Frustrated O(3) quantum rotors on the lattice of corner-sharing octahedra

Each site of the infinite lattice of corner-sharing octahedra (the anion sites of a cubic perovskite) has a unit vector n with 3 components, whose squared angular momentum L² has levels l(l + 1). A site has 8 neighbours.
H = ½ Σ L_i² + 4 Σ_⟨ij⟩ n_i·n_j.
Bound the ground-state energy per site, e.

Bounds are rounded outwards (lower ones down, upper ones up). Gaps come from the printed bounds.

Write the coupling as −16n·γn, where the matrix γ has −1/8 on bonds. Since (Σ n)² ≥ 0 on each triangle, −1 ≤ γ ≤ 1/2, and dropping L² gives e ≥ −8. Next give each bond the share |γ_ij| of its ends' kinetic energy. Its ground state is rotation invariant, and there it is |γ_ij| times the pendulum L² − 32 cos θ, with cos θ = −n_i·n_j, which is tridiagonal on the zonal harmonics C_l, since cos θ C_l = ((l + 1)C_(l+1) + l C_(l−1))/(2l + 1). Its off-diagonal entries are negative, so putting any positive numbers in place of the C_l bounds it by the least ratio of a row's value to its C_l. Successive ratios C_l/C_(l−1) = 0.766, 0.59, 0.459, 0.363, 0.296, 0.3, 1, 1, … give at least −24.52. The shares add up to ½ per site, so e ≥ −12.260.

Completing a square gives L_i² ≥ div F_i − F_i² for any tangent field F_i. For a matrix B = b(γ), let F_i be the part of (Bn)_i tangent to the sphere, and s = n_i·(Bn)_i. Then L_i² ≥ 2(B_ii − s) + s² − (Bn)_i², and s² − 2s ≥ −1. What is left of H is a quadratic form in unit vectors, which its extreme eigenvalue bounds, so
e ≥ tr b − 1/2 − ½ max(b² + 32γ),
with the trace taken per site and the maximum over −1 ≤ γ ≤ 1/2. Closed walks give tr γ² = 8/8² = 1/8, tr γ³ = −16/8³ = −1/32, tr γ⁴ = 168/8⁴, tr γ⁵ = −720/8⁵ and tr γ⁶ = 5408/8⁶, while tr γ = 0.
b = 2.78 − 4.18γ has tr b = 2.78 and b² + 32γ = 7.7284 + 8.7592γ + 17.4724γ² ≤ 16.477, so e ≥ −5.959.
b = 3.87 − 5.1γ − 3.69γ² has tr b = 3.40875 and b² + 32γ = 14.9769 − 7.474γ − 2.5506γ² + 37.638γ³ + 13.6161γ⁴ ≤ 16.159, so e ≥ −5.171.
b = 3.99 − 4.4γ − 4.53γ² − 3.07γ³ has tr b ≈ 3.51969 and b² + 32γ = 15.9201 − 3.112γ − 16.7894γ² + 15.3654γ³ + 47.5369γ⁴ + 27.8142γ⁵ + 9.4249γ⁶ ≤ 16.075, so e ≥ −5.018.
The spherical model's b = √(16 − 32γ) has tr b ≥ 3.7025 by Gauss quadrature, so e ≥ −4.798.

From above, independent rotors with |ψ|² = exp(κ cos θ), about axes that sum to zero on each triangle, have ⟨cos θ⟩ = m(κ) = coth κ − 1/κ and energy ¼κm − 8m². At κ = 7.5, m = 0.86667 and e ≤ −4.383. If |ψ|² is the distribution of the directions of correlated Gaussian vectors, the bound is only −1.731.

The table collects the lower bounds, by the degree of b. Gaps to −4.383 are relative to the best trial state's zero-point energy, −4.383 + 8 = 3.617.
method | e ≥ | gap | seconds
single bonds | −12.260 | 218% | –
degree 1 | −5.959 | 44% | 0.005
degree 2 | −5.171 | 22% | 0.01
degree 3 | −5.018 | 18% | 0.01
degree 5 | −4.873 | 14% | 0.03
degree 8 | −4.821 | 12% | 0.2
square root | −4.798 | 11% | 0.2
So −4.798 ≤ e ≤ −4.383. Second-order perturbation theory gives −(4 × 16)/6 ≈ −10.667, below the proved floor.

With the coupling scaled, and the better lower bound's gap relative to the size of the upper bound:
factor | e ≥ (bonds) | e ≥ (square root) | e ≤ | state | gap
1/8 | −0.854 | −0.191 | −0.098 | Gaussian | 95%
1/4 | −2.262 | −0.649 | −0.401 | product | 62%
1/2 | −5.44 | −1.89 | −1.56 | product | 21%
2 | −26.62 | −11.27 | −10.72 | product | 5.1%
4 | −56.32 | −25.10 | −24.37 | product | 3.0%
16 | −240.36 | −113.69 | −112.37 | product | 1.2%